Carrying a lower bound's operators from one geometry to the next: 8 electrons in 7 orbitals of aminocarbene with its C–N bond stretched to 3.20 Å

Aminocarbene (CH₃N, SMILES [CH]N), with its C–N bond stretched from 1.30 to 3.20 Å. Bond lengths in Å: C–H3 1.11. We keep 8 electrons in 7 delocalized RHF/cc-pVDZ orbitals, named by their main parts, and freeze the other 8. Filled in the mean field: 1 = σ(C–H3) + sp(C), 2 = σ(C–N), 3 = σ(C–H3) − sp(C), 4 = p(N). Empty: 5 = σ*(C–N), 6 = p(C), 7 = σ*(C–H3).

Let a_p and b_p remove an up and a down electron from orbital p, and E_pq = a_p†a_q + b_p†b_q. Then H = Σ h_pq E_pq + ½ Σ (pq|rs) (E_pq E_rs − δ_qr E_ps) is defined by these rounded integrals, with h_pq = h_qp and (pq|rs) = (qp|rs) = (rs|pq). Any others are set to zero. That can drop small repulsion integrals, apart from their mean field, which we add to h. With that and the rounding, this H is only a model of the active space. Energies are in millihartree.
h11 = −3240, h22 = −3052, h33 = −2824, h44 = −2543, h55 = −2853, h66 = −2781, h77 = −2217, h12 = −23, h13 = −13, h15 = −39, h17 = −243, h23 = −23, h25 = 28, h27 = 39, h35 = 45, h37 = −147, h46 = −3
(11|11) = 634, (11|22) = 242, (11|33) = 497, (11|44) = 154, (11|55) = 426, (11|66) = 539, (11|77) = 589, (22|22) = 531, (22|33) = 253, (22|44) = 512, (22|55) = 376, (22|66) = 246, (22|77) = 225, (33|33) = 557, (33|44) = 172, (33|55) = 416, (33|66) = 517, (33|77) = 473, (44|44) = 638, (44|55) = 312, (44|66) = 161, (44|77) = 147, (55|55) = 451, (55|66) = 433, (55|77) = 381, (66|66) = 608, (66|77) = 478, (77|77) = 622
(12|12) = 21, (13|13) = 92, (15|15) = 59, (16|16) = 86, (17|17) = 106, (23|23) = 28, (24|24) = 80, (25|25) = 119, (35|35) = 40, (36|36) = 49, (37|37) = 79, (45|45) = 13, (56|56) = 22, (57|57) = 19, (67|67) = 26
(11|12) = −40, (11|13) = 62, (11|17) = 70, (11|23) = −55, (11|25) = 107, (11|35) = 26, (11|46) = 13, (22|12) = 27, (22|15) = 13, (22|17) = 19, (22|23) = 51, (22|25) = −134, (22|35) = −45, (22|37) = 19, (22|46) = −13, (33|12) = −10, (33|13) = −49, (33|17) = 39, (33|23) = −55, (33|25) = 91, (33|27) = −19, (33|35) = 26, (33|37) = 64, (33|46) = 12, (44|12) = 27, (44|23) = 67, (44|25) = −143, (44|35) = −40, (44|37) = 10, (44|46) = −22, (55|13) = −27, (55|15) = 20, (55|17) = 72, (55|23) = −10, (55|25) = 20, (55|27) = −12, (55|37) = 44, (66|13) = −41, (66|15) = 13, (66|17) = 101, (66|23) = −53, (66|25) = 106, (66|27) = −21, (66|35) = 21, (66|37) = 56, (66|46) = 15, (77|12) = −42, (77|13) = 79, (77|17) = 10, (77|23) = −56, (77|25) = 93, (77|35) = 19, (77|37) = −40, (77|46) = 12
(12|13) = −19, (12|15) = 27, (12|25) = −12, (12|35) = −16, (12|37) = 18, (13|17) = −24, (13|25) = −10, (13|27) = 18, (13|37) = −59, (13|57) = 13, (15|23) = −10, (15|35) = −26, (15|37) = 13, (15|57) = 24, (16|36) = −41, (16|67) = 36, (17|25) = 25, (17|27) = −20, (17|35) = 12, (17|37) = 56, (23|25) = −48, (24|34) = 16, (24|45) = −22, (25|35) = 22, (25|37) = 12, (25|46) = 10, (26|56) = 10, (27|37) = −21

E₀ is the lowest energy of this finite-basis H for 8 electrons with total spin 0. ⟨H⟩ is linear in the moments γ_pq = ⟨E_pq⟩ and Γ(pq|rs) = ⟨E_pq E_rs⟩ − δ_qr γ_ps, the spin-free one- and two-electron reduced density matrices (RDMs). As H is real, we can take the state to be real, with γ_pq = γ_qp and Γ(pq|rs) = Γ(rs|pq) = Γ(qp|sr). Minimizing ⟨H⟩ over all values of the moments that meet a chosen set of necessary conditions is a semidefinite program, and gives a lower bound (the variational 2-RDM method, or bootstrap).

Our operators are the excitations E_pq, the triplet excitations M_pq = √6 b_p†a_q, the singlet pairs S_pq = b_q a_p + b_p a_q, the triplet pairs T_pq = √6 a_q a_p, the hole pairs S† and T†, and c_p = √2 a_p and c†. The square roots only clear fractions. Averaging a state over all directions of its spin leaves γ and Γ unchanged, so we always do so, for trial states too. Then γ and Γ determine the averages of our operators' products. Normal ordering gives
⟨E_pq†E_rs⟩ = δ_pr γ_qs + Γ(qp|rs)
⟨M_pq†M_rs⟩ = 3δ_pr γ_qs − Γ(qp|rs) − 2Γ(qs|rp)
⟨S_pq†S_rs⟩ = Γ(pr|qs) + Γ(ps|qr)
For holes, add 2δ_pq w_rs + 2δ_rs w_pq − δ_ps w_rq − δ_rq w_ps to each Γ(pq|rs), where w = δ − γ.

The N-representability conditions that we impose are:
- Sum rules, two for the number of electrons and one for the total spin: Σ γ_pp = 8, Σ_r Γ(pq|rr) = 7γ_pq and Σ_r Γ(pr|rq) = −2γ_pq.
- Box bounds: 0 ≤ γ_pp ≤ 2, 0 ≤ Γ(pp|qq) ≤ 4, and any other γ is within ±1 and Γ within ±2.
- ⟨A†A⟩ ≥ 0 for each single operator A above.
- The square O†O has ⟨O†O⟩ ≥ 0 for every real combination O of the operators in a chosen basis, so that their moment matrix ⟨A†B⟩ is positive semidefinite. It has a block for each type of operator, and the constant 1 counts as type E. Complete blocks give the P (S, T), Q (S†, T†) and G (E, M) conditions.

This H is small enough to diagonalize, so we do that first. To make a trial state, we take the main kets of the exact lowest state, and optimize and round their amplitudes. This trial state, which we don't normalize, gives an upper bound. In its kets, pq creates the singlet pair a_p†b_q† + a_q†b_p†, and pp creates a_p†b_p†.
ψ = 100|11 22 33 45⟩ + 22|11 24 33 55⟩ + 13|11 22 34 55⟩ − 10|11 22 45 66⟩ − 7|13 22 45 66⟩ − 7|22 33 45 66⟩ − 6|11 22 45 77⟩ − 6|17 22 33 45⟩ − 5|22 33 45 77⟩ − 4|11 22 37 45⟩ + 4|13 22 45 77⟩ − 3|11 24 55 66⟩ − 3|15 22 33 47⟩ − 2|11 22 33 56⟩ − 2|13 24 55 66⟩ + 2|22 45 66 77⟩ − 2|24 33 55 66⟩ − |11 23 45 77⟩ − |11 24 55 77⟩ + |11 27 33 45⟩ − |12 33 45 77⟩ + |13 24 55 77⟩ − |24 33 55 77⟩
Its energy is U ≈ −14168.333. The orbitals hold 1.97, 1.95, 1.94, 1.00, 1.06, 0.05 and 0.03 electrons. By the gap we mean U minus the lower bound, and by a gain or loss a rise or fall of the lower bound. We also solve with complete blocks beforehand, and use that bound and E₀ to judge our progress and decide when to stop.

We start from 67 operators, and add 10 by a quick search that, after each solve, takes the candidate with the highest estimated gain per operator. That gives this basis:
Complete blocks: c, c†
Block E: 1, E11, E12, E17, E22, E23, E25, E27, E33, E36, E37, E44, E52, E53, E55, E63, E64, E66, E71, E77
Block M: M11, M13, M17, M22, M23, M25, M33, M36, M44, M52, M55, M63, M66, M71, M77
Block S: S11, S17, S22, S25, S33, S36, S44, S55, S66, S77
Block S†: S11†, S13†, S17†, S22†, S23†, S25†, S33†, S36†, S44†, S55†, S66†, S77†
Block T: T17, T25, T36
Block T†: T17†, T25†, T36†
The bound is then −15107.

At each step we look for single operators or small groups that would rule out the current minimizer, and shortlist them, mainly by cheap estimates that use ψ. We try each candidate by solving again, and keep the one that raises the bound most per operator. Those that we show or work through are picked afterwards: the winner, and a sample that favours large gains and violations. Choices are made before rounding, and ties or very near ties are broken arbitrarily. Gains, losses and computed bounds follow from the rounded gaps, so a very small gain or loss shows as zero. Moments, matrix entries, weights and other diagnostics are each rounded from unrounded values, so they can disagree in the last digits, or show as zero when small. Numbers are computed in floating point unless they are called proved. Proved bounds are rounded outwards, and the windows between them come from the printed numbers. By the minimizer we mean the optimal moments, taken near their analytic centre if they aren't unique.

The dual solution is a certificate: it writes ⟨H⟩ as the bound plus nonnegative terms, such as weighted squares. A term's slack is its value in ψ, so the slacks add up to the gap and show where the bound, or ψ, falls short. In a tight certificate, an operator's square can therefore have a large weight only if the operator nearly annihilates ψ. A certificate's split into squares isn't unique, so squares that we quote in different places can come from different splits.

Step 1. The gap is 939. We try 29 candidates, and show 14.
Slack in each block or other part of the certificate, leaving out any that rounds to zero: box bounds 577, single operators 11, E 171, M 110, S 16, S† 28, c† 26.
Terms with most slack, taking at most one from each block: the square of E33 + 0.87 E11 + 0.75 E66 − 4.33 + … with weight 135 has 99; 41(2 − Γ(13|66)) has 80.
(a) The minimizer has Γ(13|75) = −2 (0.00 in ψ; coefficient 26 in ⟨H⟩, counting every term with this moment) and Γ(15|73) = −2 (0.00 in ψ; coefficient 26 in ⟨H⟩). For A = S17† and B = S35†,
⟨A†A⟩ = 2 − γ11 − γ77 + Γ(11|77) + Γ(17|71) = 0.16
⟨A†B⟩ = Γ(13|75) + Γ(15|73) = −4, ⟨B†B⟩ = 2 − γ33 − γ55 + Γ(33|55) + Γ(35|53) = 0.81
So O = A + 0.9B has ⟨O†O⟩ = −6.4, against 0.04 in ψ.
Adding S35† would constrain Γ(13|75), Γ(15|73) and Γ(15|33), whose box-bound terms have slack 52 + 52 + 21 = 125. It gains 126.
(b) The minimizer has Γ(11|15) = 2 (0.00 in ψ; coefficient 0 in ⟨H⟩) and Γ(15|22) = −2 (0.00 in ψ; coefficient 26 in ⟨H⟩). For A = E15, B = E11 and C = E22,
⟨A†A⟩ = γ55 + Γ(15|51) = 0.31
⟨A†B⟩ = γ15 + Γ(11|15) = 2.29, ⟨B†B⟩ = γ11 + Γ(11|11) = 3.01
⟨A†C⟩ = Γ(15|22) = −2, ⟨B†C⟩ = Γ(11|22) = 2.61, ⟨C†C⟩ = γ22 + Γ(22|22) = 3.24
So O = A − 0.7B + 0.7C has ⟨O†O⟩ = −5.2, against 0.06 in ψ.
Adding E15 would constrain Γ(15|55), Γ(15|73), Γ(15|66), Γ(15|22) and 4 more, whose box-bound terms have slack 59 + 52 + 31 + 31 + 84 = 257. It gains 244.
(c) The minimizer has Γ(15|55) = −2 (0.00 in ψ; coefficient 40 in ⟨H⟩), γ11 = 1.55, γ15 = 0.29, γ55 = 0.79, Γ(11|55) = 1.08, Γ(15|51) = −0.48 and Γ(55|55) = 0.50. For O = M55 − 0.9 M51,
⟨O†O⟩ = [3γ55 − 3Γ(55|55)] + 0.81[3γ11 − 2Γ(11|55) − Γ(15|51)] − 1.8[3γ15 − 3Γ(15|55)] = 0.87 + 2.41 − 12.37 = −9.09, against 5.1 in ψ.
Adding M51 would constrain Γ(15|55), Γ(15|66), Γ(15|22), Γ(15|77) and 4 more, whose box-bound terms have slack 59 + 31 + 31 + 21 + 83 = 225. It gains 105.
Gains from other candidates: E13 → 227; E51 → 220; M15 → 78; M16 → 60; M37 → 50; M57 → 78; S16 → 54; S35 → 106; S12† → 43; T12† → 71; T16† and T56† → 21.
We keep E15, which moves an electron from σ*(C–N) to σ(C–H3) + sp(C). Since E15 puts an electron into the nearly full σ(C–H3) + sp(C), it nearly annihilates ψ, and its square averages to only 0.015 there. The new certificate has E15 in the square of E15 + 0.83 E55 + 0.54 E22 − 1.97 + …, with weight 24, and its cross terms with E15 supply all of the coefficient 40 of Γ(15|55) in ⟨H⟩.

In tables, O combines the new operators, and perhaps some already in the basis, so that its square has a negative average at the minimizer.

Step 2. The gap is 695. We try 29 candidates, and show 9.
Terms with most slack: the square of E33 + 0.87 E11 + 0.78 E66 − 4.46 + … with weight 141 has 99; 41(2 − Γ(13|66)) has 80.
The off-diagonal moments that lower the minimizer's energy most, relative to ψ, are Γ(13|77) = −1.48 (−0.02 in ψ; coefficient 158 in ⟨H⟩), Γ(13|66) = 2 (0.05 in ψ; coefficient −82 in ⟨H⟩) and Γ(13|55) = 2 (0.01 in ψ; coefficient −54 in ⟨H⟩).
add | O | ⟨O†O⟩ | in ψ | gain
E13 | E13 − E25 | −3.6 | 0.10 | 229
E31 | E31 − 0.8 E25 − 0.6 E66 | −5.0 | 0.07 | 236
M16 | M16 + M36 | −4.8 | 0.01 | 60
M35 | M17 − M35 | −7.1 | 0.12 | 95
M37 | M17 − M37 | −4.0 | 0.01 | 50
M53 | M53 − 0.9 M17 − 0.8 M33 | −10 | 2.3 | 98
S16 | S16 − S36 | −2.4 | <0.01 | 58
T37 | T17 + T37 | −2.9 | 0.01 | 46
T16† | T16† − 0.9 T36† | −2.6 | 0.04 | 20
We keep E31, which moves an electron from σ(C–H3) + sp(C) to σ(C–H3) − sp(C). Since E31 puts an electron into the nearly full σ(C–H3) − sp(C), it nearly annihilates ψ, and its square averages to only 0.070 there. The new certificate has E31 in the square of E77 − 0.98 E37 + 0.72 E31 − 0.58 E17 + …, with weight 50, and its cross terms with E31 supply 73 of the coefficient 158 of Γ(13|77) in ⟨H⟩.

Steps 3 to 21, showing only what we keep:
step | gap | add | O | ⟨O†O⟩ | in ψ | gain
3 | 459 | M35 | M17 − 0.9 M35 | −7.6 | 0.10 | 90
4 | 369 | S35† | S17† + S35† | −3.9 | 0.05 | 101
5 | 268.3 | E46 | E46 − 0.7 E44 + 0.6 E66 | −2.6 | 0.53 | 50.3
6 | 218.0 | E35 | E17 + E35 − 0.6 E46 | −1.5 | 0.08 | 37.5
7 | 180.5 | E73 | E15 + 0.6 E73 | −0.86 | 0.71 | 33.9
8 | 146.6 | E32 | E15 − 0.7 E17 − 0.5 E32 + 0.2 E55 + 0.2 E73 | −0.17 | 0.21 | 26.8
9 | 119.8 | E13 | E13 − 0.6 E15 − 0.6 E25 − 0.3 E55 | −0.38 | 0.10 | 20.8
10 | 99.0 | S15† | S15† − 0.9 S17† − 0.6 S35† | −0.62 | 0.049 | 8.7
11 | 90.3 | E51 | E37 + 0.4 E51 | −0.085 | 0.16 | 8.6
12 | 81.7 | E72 | E17 + 0.7 E37 + 0.2 E71 − 0.2 E72 + 0.2 E73 + 0.08 E22 | −0.037 | 0.12 | 5.6
13 | 76.1 | S24†, S34†, S45† | S24† + 0.5 S34† − 0.4 S45† | −0.43 | 0.032 | 19.3
14 | 56.8 | M31 | M13 + 0.6 M31 − 0.4 M44 | −0.26 | 0.52 | 5.2
15 | 51.6 | E21 | E21 − 0.9 E25 | −0.30 | 0.084 | 3.4
16 | 48.2 | E57 | E57 + 0.6 E11 − 0.5 E22 | −0.29 | 0.086 | 4.1
17 | 44.1 | M46 | M46 − 0.6 M66 | −0.52 | 0.075 | 2.9
18 | 41.2 | S13 | S77 − 0.7 S66 + 0.3 S13 | −0.15 | 0.032 | 2.8
19 | 38.4 | E26 | E26 + 0.8 E36 | −0.10 | 0.021 | 1.6
20 | 36.8 | E56 | E36 − E56 | −0.13 | 0.053 | 1.3
21 | 35.5 | S37† | S13† − 0.8 S33† − 0.6 S37† − 0.2 S55† − 0.2 S66† | −0.088 | 0.031 | 1.3

With 23 operators added, the gap is 34.2. We stop here, and accept this gap against the 15.28 that complete blocks would leave. We try removing each operator in turn, and drop 33 that add little. We keep these, with a gap of 36.2:
Block E: all but E14, E16, E24, E34, E41, E42, E43, E44, E45, E47, E54, E61, E62, E63, E65, E67, E74, E75 and E76
Block M: M11, M13, M17, M22, M23, M31, M33, M44, M46, M55, M71, M77
Block S: S11, S13, S17, S33, S55, S66, S77
Block S†: all but S12†, S14†, S16†, S26†, S27†, S36†, S46†, S47†, S56†, S57† and S67†

The sum-of-squares certificate for the conditions that we chose, rounded to rational numbers and verified in exact arithmetic, proves E₀ ≥ −14204.6. These are some of its main squares:
weight | operator | slack
364 | E77 + 0.92 E11 + 0.68 E33 − 3.73 + … | 2.7
189 | S24† − 0.25 S45† + 0.19 S34† | 0.3
91 | M11 + 0.47 M77 − 0.46 M13 + 0.42 M33 + … | 1.8
90 | S13† − 0.45 S11† − 0.32 S33† − 0.22 S17† + … | 2.4
To see why S24† and S45† go together, note that S24†|11 24 33 55⟩ = S45†|11 22 33 45⟩. These kets have amplitudes 22 and 100 in ψ, so they cancel in S24† − 0.22 S45†. Its square averages to 0.0013 in ψ, against 0.092 for S24† alone.

With the trial state, we have proved −14204.6 ≤ E₀ ≤ −14168.3, a window of 36.3. Our earlier diagonalization gave E₀ ≈ −14170.5, so the lower bound is off by 34.1 and the upper by 2.2.

The next geometry: 8 electrons in 7 orbitals of aminocarbene with its C–N bond stretched to 2.60 Å. We number each geometry's orbitals to match the last as well as we can, by their names, integrals and mean-field density, and carry each operator over by those numbers. H now has these integrals:
h11 = −3366, h22 = −3237, h33 = −2935, h44 = −2678, h55 = −3014, h66 = −2921, h77 = −2321, h12 = −47, h13 = 24, h15 = −32, h17 = −245, h23 = −30, h25 = 48, h27 = 57, h35 = 61, h37 = −159, h46 = −15
(11|11) = 617, (11|22) = 300, (11|33) = 488, (11|44) = 194, (11|55) = 440, (11|66) = 531, (11|77) = 582, (22|22) = 529, (22|33) = 299, (22|44) = 498, (22|55) = 421, (22|66) = 297, (22|77) = 275, (33|33) = 553, (33|44) = 208, (33|55) = 429, (33|66) = 512, (33|77) = 468, (44|44) = 626, (44|55) = 348, (44|66) = 204, (44|77) = 177, (55|55) = 489, (55|66) = 450, (55|77) = 396, (66|66) = 601, (66|77) = 477, (77|77) = 621
(12|12) = 42, (13|13) = 88, (15|15) = 60, (16|16) = 84, (17|17) = 103, (23|23) = 33, (24|24) = 74, (25|25) = 115, (27|27) = 18, (35|35) = 41, (36|36) = 49, (37|37) = 74, (56|56) = 24, (57|57) = 21, (67|67) = 26
(11|12) = −69, (11|13) = 50, (11|17) = 68, (11|23) = −57, (11|25) = 93, (11|35) = 28, (11|46) = 32, (22|12) = 49, (22|17) = 22, (22|23) = 49, (22|25) = −116, (22|35) = −50, (22|37) = 22, (22|46) = −26, (33|12) = −24, (33|13) = −57, (33|17) = 40, (33|23) = −51, (33|25) = 78, (33|27) = −28, (33|35) = 28, (33|37) = 61, (33|46) = 28, (44|12) = 58, (44|23) = 70, (44|25) = −136, (44|35) = −48, (44|37) = 16, (44|46) = −52, (55|12) = 15, (55|13) = −24, (55|15) = 32, (55|17) = 73, (55|27) = −21, (55|37) = 46, (66|12) = −26, (66|13) = −45, (66|15) = 27, (66|17) = 98, (66|23) = −49, (66|25) = 92, (66|27) = −34, (66|35) = 22, (66|37) = 52, (66|46) = 37, (77|12) = −75, (77|13) = 67, (77|23) = −63, (77|25) = 86, (77|35) = 21, (77|37) = −38, (77|46) = 28
(12|13) = −24, (12|15) = 26, (12|23) = 16, (12|25) = −32, (12|35) = −23, (12|37) = 25, (13|17) = −24, (13|25) = −15, (13|27) = 26, (13|37) = −53, (13|57) = 21, (15|25) = 15, (15|35) = −21, (15|37) = 20, (15|57) = 23, (16|36) = −41, (16|67) = 35, (17|25) = 21, (17|27) = −32, (17|35) = 16, (17|37) = 51, (23|25) = −50, (24|34) = 18, (24|45) = −23, (25|35) = 28, (25|46) = 25, (27|37) = −29

As before, we first diagonalize H, solve with complete blocks, and make a trial state:
ψ = 100|11 22 33 44⟩ − 11|11 22 44 66⟩ + 10|11 22 33 46⟩ − 10|11 33 44 55⟩ − 7|22 33 44 66⟩ − 6|11 22 44 55⟩ − 6|13 22 44 66⟩ − 5|11 22 44 77⟩ − 5|11 25 33 46⟩ − 5|22 33 44 77⟩ + 4|11 23 44 55⟩ + 4|13 22 44 77⟩ − 4|22 33 44 55⟩ − 2|11 22 33 66⟩ − 2|11 22 46 55⟩ − 2|11 23 44 77⟩ + 2|11 25 33 44⟩ + 2|11 33 46 55⟩ − 2|12 33 44 77⟩ − 2|13 22 44 55⟩ + 2|13 22 44 57⟩ + |11 25 33 66⟩ + |12 33 44 55⟩ − |17 25 33 44⟩ − |22 33 46 55⟩ − |22 33 46 77⟩ + |22 44 66 77⟩
Its energy is U ≈ −14691.023, and its correlation energy, counted from its first ket, is 58. The orbitals hold 1.97, 1.97, 1.95, 1.97, 0.05, 0.08 and 0.02 electrons, each rounded separately.

With the same 67 operators, the bound is −14772.1 and the gap is 81.1. This is what removing some of them would lose, for the last H and for this one:
operator | loss before | loss now
E15 | 11.4 | 40.8
E21 | 3.5 | 18.8
E22 | 89.0 | 74.9
E26 | 6.7 | 14.9
E33 | 962 | 973
E57 | 28.8 | 32.1
E64 | 9.9 | 47.0
M17 | 85.4 | 91.3
M22 | 5.7 | 9.7
M23 | 0.6 | 3.1

Step 1. The gap is 81.1. We try 29 candidates, and show 9.
Off the diagonal, the energy is lowered most by Γ(11|25) = −0.22 (0.02 in ψ; coefficient 186 in ⟨H⟩), Γ(25|33) = −0.23 (0.02 in ψ; coefficient 156 in ⟨H⟩) and Γ(25|52) = −0.34 (−0.01 in ψ; coefficient 115 in ⟨H⟩).
add | O | ⟨O†O⟩ | in ψ | gain
E65 | E26 − 0.5 E65 | −0.088 | 0.017 | 1.6
M15 | M15 + M46 + 0.5 M44 | −0.55 | 0.024 | 2.4
M53 | M17 − 0.4 M13 + 0.4 M23 + 0.4 M33 + 0.3 M44 − 0.2 M53 | −0.062 | 0.26 | 1.8
S15 | S55 + 0.5 S15 | −0.11 | 0.089 | 0.5
S35 | S55 + 0.6 S35 − 0.5 S66 | −0.19 | 0.068 | 0.2
S14† | S14† + 0.6 S24† − 0.5 S45† | −0.22 | 0.002 | 0.5
S36† | S24† + 0.9 S36† − 0.4 S45† | −0.35 | 0.017 | 0.0
S46† | S44† − 0.4 S46† | −0.20 | 0.003 | 7.5
T13†, T35† | T13† + T35† | −0.37 | 0.11 | 1.4
We keep S46†, which puts a singlet pair into p(N) and p(C).

Step 2. The gap is 73.6. We try 30 candidates, and show 11.
Slack by part: single operators 1, E 48, M 4, S 3, S† 18.
(a) The minimizer has Γ(55|77) = 0.10 (0.00 in ψ) and Γ(57|77) = 0.027 (0.003 in ψ; coefficient 0 in ⟨H⟩). For A = M57, B = M77 and C = M55,
⟨A†A⟩ = 3γ77 − 2Γ(55|77) − Γ(57|75) = 0
⟨A†B⟩ = −3Γ(57|77) = −0.08, ⟨B†B⟩ = 3γ77 − 3Γ(77|77) = 0.05
⟨A†C⟩ = 3γ57 − 3Γ(55|57) = −0.14, ⟨B†C⟩ = −Γ(55|77) − 2Γ(57|75) = −0.05, ⟨C†C⟩ = 3γ55 − 3Γ(55|55) = 0.77
So O = A + 0.7B + 0.2C has ⟨O†O⟩ = −0.13, against 0.051 in ψ.
Adding M57 gains 1.4.
(b) The minimizer has Γ(45|65) = 0.66 (−0.01 in ψ; coefficient 0 in ⟨H⟩), Γ(44|66) = 0.44, Γ(46|64) = 0.40 and Γ(55|55) = 0.21. For O = S55 − 0.9 S46,
⟨O†O⟩ = 2Γ(55|55) + 0.81[Γ(44|66) + Γ(46|64)] − 3.6Γ(45|65) = 0.42 + 0.68 − 2.38 = −1.28, against 0.18 in ψ.
Adding S46 gains 0.9.
(c) The minimizer has Γ(11|55) = 0.77 (0.09 in ψ) and Γ(15|55) = −0.17 (0.00 in ψ; coefficient 64 in ⟨H⟩). For A = M15, B = M55 and C = M33,
⟨A†A⟩ = 3γ55 − 2Γ(11|55) − Γ(15|51) = 0.20
⟨A†B⟩ = −3Γ(15|55) = 0.52, ⟨B†B⟩ = 3γ55 − 3Γ(55|55) = 0.77
⟨A†C⟩ = −2Γ(13|35) − Γ(15|33) = 0.13, ⟨B†C⟩ = −Γ(33|55) − 2Γ(35|53) = −0.07, ⟨C†C⟩ = 3γ33 − 3Γ(33|33) = 0.18
So O = A − 0.6B − 0.5C has ⟨O†O⟩ = −0.27, against 0.039 in ψ.
Adding M15 gains 2.9.
Gains from other candidates: E65 → 1.5; M45 and M56 → 0.7; M73 → 0.4; S37 → 0.5; S16† → 0.0; S36† → 0.0; T17, T27 and T37 → 0.7; T13† and T35† → 1.4.
We keep M15, which moves an electron from σ*(C–N) to σ(C–H3) + sp(C) and flips its spin.

Steps 3 and 4, showing only what we keep:
step | gap | add | O | ⟨O†O⟩ | in ψ | gain
3 | 70.7 | S12† | S12† − 0.6 S11† − 0.6 S25† | −0.12 | 0.024 | 4.7
4 | 66.0 | M53 | M17 − 0.5 M13 + 0.4 M33 + 0.3 M44 − 0.2 M53 | −0.10 | 0.25 | 3.7

With 4 operators added, the gap is 62.3. We stop here, and accept this gap against the 28.43 that complete blocks would leave. We try removing each operator in turn, and drop M71, which adds little. The gap is then 63.3.

The sum-of-squares certificate for the conditions that we chose, rounded to rational numbers and verified in exact arithmetic, proves E₀ ≥ −14754.3. These are some of its main squares:
weight | operator | slack
335 | E77 + 0.85 E11 + 0.63 E33 − 3.38 + … | 9
116 | E25 + 0.61 E66 + 0.46 E33 − 1.08 + … | 5
112 | S13† − 0.42 S17† − 0.32 S11† − 0.23 S12† + … | 5
59 | S11† + 0.43 S33† − 0.34 S37† − 0.32 S12† + … | 5

With the trial state, we have proved −14754.3 ≤ E₀ ≤ −14691.0, a window of 63.3, or 1.1 times ψ's correlation energy. Our earlier diagonalization gave E₀ ≈ −14695.8, so the lower bound is off by 58.5 and the upper by 4.8.

Here is a summary, with the gap that each H has if we give it the final basis, or complete blocks:
C–N in Å | gap at first | added | dropped | kept | gap then | with the final basis | with complete blocks
3.2 | 939 | 23 | 33 | 67 | 36.2 | 32.7 | 15.28
2.6 | 81.1 | 4 | 1 | 70 | 63.3 | 63.3 | 28.43